Bottom of the lowest band, from local energies, in a rhombohedral lattice with space group R3̄

A particle in the infinite continuum has H = −∇² + V, where

V = −0.2 C₁ + 0.1 C₂
C₁ = cos(x + z) + cos(y − z) + cos(x − y − z)
C₂ = cos(2x − y + 3z) + cos(x − 2y − 3z) + cos(x + y − 3z)

The coordinates are the phases bᵢ·r of the conventional cell's reciprocal basis, so ∇² = ∂x² + ∂x∂y + ∂y² + 0.1∂z², with energies in units of ħ²b₁²/2m. Reciprocal vectors G = (h, j, l) have integer entries with j + l − h divisible by 3, and |G|² = h² + hj + j² + 0.1l². Bound the least energy E₀, which is measured from V's mean.

Bounds are rounded outwards (lower ones down, upper ones up). Percentages come from the printed numbers.

Term by term V ≥ −(0.2×3 + 0.1×3) = −0.9, and subdividing the cell proves V ≥ v = −0.646. To improve on E₀ ≥ −0.646, write H = (∇ + ∇S)†·(∇ + ∇S) + ε, with S real and periodic. Here ε = V + ∇²S − |∇S|² is the local energy of exp(−S). The first term is nonnegative and annihilates exp(−S), so min ε ≤ E₀ ≤ max ε (Barta).

Build S from C₁ and C₂. Each symmetrized wave C below has −∇²C = tC, so its coefficient in ∇Cᵢ·∇Cⱼ is that in CᵢCⱼ times (tᵢ + tⱼ − t)/2.

wave | t | size at most
C₁ | 1.1 | 3
C₂ | 3.9 | 3
C₃ = cos(x − 2z) + cos(y + 2z) + cos(x − y + 2z) | 1.4 | 3
C₄ = cos(x + 4z) + cos(y − 4z) + cos(x − y − 4z) | 2.6 | 3
C₅ = cos(2x − y) + cos(x − 2y) + cos(x + y) | 3 | 3
C₆ = cos(2x + 2z) + cos(2y − 2z) + cos(2x − 2y − 2z) | 4.4 | 3
C₇ = cos(2x − 4z) + cos(2y + 4z) + cos(2x − 2y + 4z) | 5.6 | 3
C₈ = cos(2x − y − 6z) + cos(x − 2y + 6z) + cos(x + y + 6z) | 6.6 | 3
C₉ = cos(3x − 2y + 2z) + cos(2x + y − 2z) + cos(x − 3y − 2z) | 7.4 | 3
C₁₀ = cos(3x − y + 4z) + cos(2x − 3y − 4z) + cos(x + 2y − 4z) | 8.6 | 3
C₁₁ = cos 3x + cos 3y + cos(3x − 3y) | 9 | 3
C₁₂ = cos(4x − 2y + 6z) + cos(2x − 4y − 6z) + cos(2x + 2y − 6z) | 15.6 | 3

C₁² = 3/2 + C₃ + C₅ + (1/2) C₆, so |∇C₁|² = 33/20 + (2/5) C₃ − (2/5) C₅ − (11/20) C₆
C₁C₂ = (1/2) C₃ + (1/2) C₄ + (1/2) C₆ + (1/2) C₇ + (1/2) C₉ + (1/2) C₁₀, so ∇C₁·∇C₂ = (9/10) C₃ + (3/5) C₄ + (3/20) C₆ − (3/20) C₇ − (3/5) C₉ − (9/10) C₁₀
C₂² = 3/2 + C₈ + C₁₁ + (1/2) C₁₂, so |∇C₂|² = 117/20 + (3/5) C₈ − (3/5) C₁₁ − (39/20) C₁₂

For S = s₁C₁ + s₂C₂, ε has mean −1.65 s₁² − 5.85 s₂², and its terms include C₁ times −0.2 − 1.1 s₁ and C₂ times 0.1 − 3.9 s₂.

The coefficients −2/11 and 1/39 would make ∇²S cancel V. Tuned for a term-by-term estimate, S = −0.18 C₁ + 0.026 C₂ gives
ε = −0.0574146 − 0.002 C₁ − 0.0014 C₂ − 0.004536 C₃ + 0.005616 C₄ + 0.01296 C₅ + 0.019224 C₆ − 0.001404 C₇ − 0.0004056 C₈ − 0.005616 C₉ − 0.008424 C₁₀ + 0.0004056 C₁₁ + 0.0013182 C₁₂.
The waves add up to at most 0.18993 in size, so E₀ ≥ −0.2474.

Tuned for the true minimum, S = −0.15 C₁ + 0.022 C₂ gives
ε = −0.0399564 − 0.035 C₁ + 0.0142 C₂ − 0.00306 C₃ + 0.00396 C₄ + 0.009 C₅ + 0.013365 C₆ − 0.00099 C₇ − 0.0002904 C₈ − 0.00396 C₉ − 0.00594 C₁₀ + 0.0002904 C₁₁ + 0.0009438 C₁₂.
At (π, π/2, π), ε ≈ −0.1049, and subdivision proves −0.1206 ≤ ε ≤ 0.102 everywhere.

Since min ε is concave in S, it can be maximized numerically, and then proved by subdivision. The listed waves join S in order of their terms' sizes in the last ε above. The shortfall is measured from the upper end of −0.057010 ≤ E₀ ≤ −0.057009, which Ritz's method and a Schur complement give in 483 fully symmetric functions (the ground state is positive, so it has that symmetry).

waves in S | rounded coefficients of C₁, C₂ | E₀ ≥ | relative shortfall | time
C₁ and C₂ | −0.15, 0.022 | −0.1199 | 110% | 0.2 s
+ C₅, C₆ | −0.17, 0.024 | −0.0925 | 62% | 0.3 s
+ C₄, C₉, C₁₀ | −0.18, 0.025 | −0.0716 | 26% | 2.0 s
+ C₃, C₇, C₈, C₁₁, C₁₂ | −0.18, 0.026 | −0.0647 | 13% | 4.1 s
+ 12 more from the previous row's ε | −0.18, 0.026 | −0.0584 | 2.4% | 1.1 s

Second-order perturbation theory gives −0.2²×(3/2)/1.1 − 0.1²×(3/2)/3.9 ≈ −0.05839, which is provably too low, by about 2.4% of |E₀|.

Scale V by λ, and compare the first row's bound and relative shortfall with those of the Schur complement on the 10 functions of least t, which lowers λV among the rest to a floor proved afresh for each λ. Barta's bounds use the unrounded coefficients.

λ | E₀ at most | floor of λV | rounded coefficients in S | Barta | Schur
0.25 | −0.003643812 | −0.162 | −0.045, 0.0063 | −0.00901 (147%) | −0.003643824 (0.00033%)
1 | −0.057009 | −0.646 | −0.15, 0.022 | −0.1199 (110%) | −0.057021 (0.021%)
4 | −0.720 | −2.59 | −0.42, 0.070 | −1.073 (49%) | −0.732 (1.7%)
16 | −5.40 | −10.4 | −0.78, 0.24 | −6.55 (21%) | −8.08 (50%)

Barta's bound is the higher only at λ = 16.